A Delsarte–Yudin test of the axes through an eigenspace embedding of the block graph of a Steiner system S(2, 3, 21) as a ground state of 1/r⁶ on ℝP⁴⁸

N = 70 undirected axes in ℝ⁴⁹ act as classical particles. Two at an angle θ have the distance r = sin θ. The energy E sums 1/r⁶ over all 2415 pairs, and E₀ is its minimum. The candidate is the axes through the vertices of the block graph of a Steiner system S(2, 3, 21), which is distance-regular with intersection array {27, 14; 1, 9}, projected on the eigenspace −3 of its adjacency matrix and normalized.

Bounds are rounded outwards (lower ones down, upper ones up). Unlike other decimals, differences from a bound (also as percentages) use its printed value.

A vertex has 27, 42 others at graph distances 1, 2. The eigenvalue equation for the inner products t_i at distance i reads 27t₁ = −3, 1 + 12t₁ + 14t₂ = −3t₁, so they are −1/9, 1/21. Their squares sum to 10/7 over all vertices, which confirms the dimension 70/(10/7) = 49. For axes these inner products are squared.

With t = cos²θ, a pair has f(t) = 1/(1 − t)³. The zonal polynomials of ℝP⁴⁸ are P₁ = (49t − 1)/48, P₂ = (901t² − 102t + 1)/800, P₃ = (11077t³ − 2915t² + 159t − 1)/8320, … Decimals are calculated from unrounded values, and then rounded.
t | partners n | f | P₁ | P₂ | P₃
1/441 | 42 | 1.0068337 | −1/54 | 188/194481 | −7.8644×10⁻⁵
1/81 | 27 | 531441/512000 | −2/243 | −1/6561 | 448/6908733
So E/N = ½ Σ n f = 35.156112. The candidate's structure factors S_k = 1 + Σ n P_k are S₁ = 0, S₂ = 86390/83349, S₃ = 0.99845, so it's a 1-design. Any configuration's S_k are sums of squares, and for h = Σ c_k P_k,
2E/N = 70c₀ − h(1) + Σ n (f − h) + Σ_(k≥1) c_k S_k.
A bound needs h ≤ f and c₁, c₂, … ≥ 0.

Interpolating f at its own 1/441, 1/441, 1/81, 1/81 gives Newton coefficients 1.0068337, 3.0273658, 6.1722257, 10.450962, and h = 1.0696062 + 3.761749 P₁ + 7.7656453 P₂ + 7.8497791 P₃. It proves E₀/N ≥ 27.212, and misses the candidate by (c₂S₂ + c₃S₃)/2 ≈ 7.94.

With S₁ = 0 the 69 partners have the mean t = 1/161, so Jensen's inequality suggests a tangent there. At t = 1/161, f = 1.0188674 and f′ = 3.0757061, so the tangent is h = 1.0625332 + 3.0129365 P₁. The slack f − h = (25921/655360000)(t − 1/161)²(154883 − 207046t + 77763t²)/(1 − t)³ is nonnegative on [0, 1). Hence E₀/N ≥ (70c₀ − h(1))/2 ≈ (70 × 1.0625332 − 4.0754697)/2, and
35.15092 ≤ E₀/N ≤ 35.15612.

These bounds differ by 0.00520, which is 0.30% of the 1.75 saved over random positions. Of the slack, 38.7% comes from t = 1/441 and 61.3% from t = 1/81. The candidate is not a ground state: numerical descent reaches a verified E/N ≤ 35.15219, which is below the candidate's E/N by 0.00392, or 75% of the gap. So 35.15092 ≤ E₀/N ≤ 35.15219.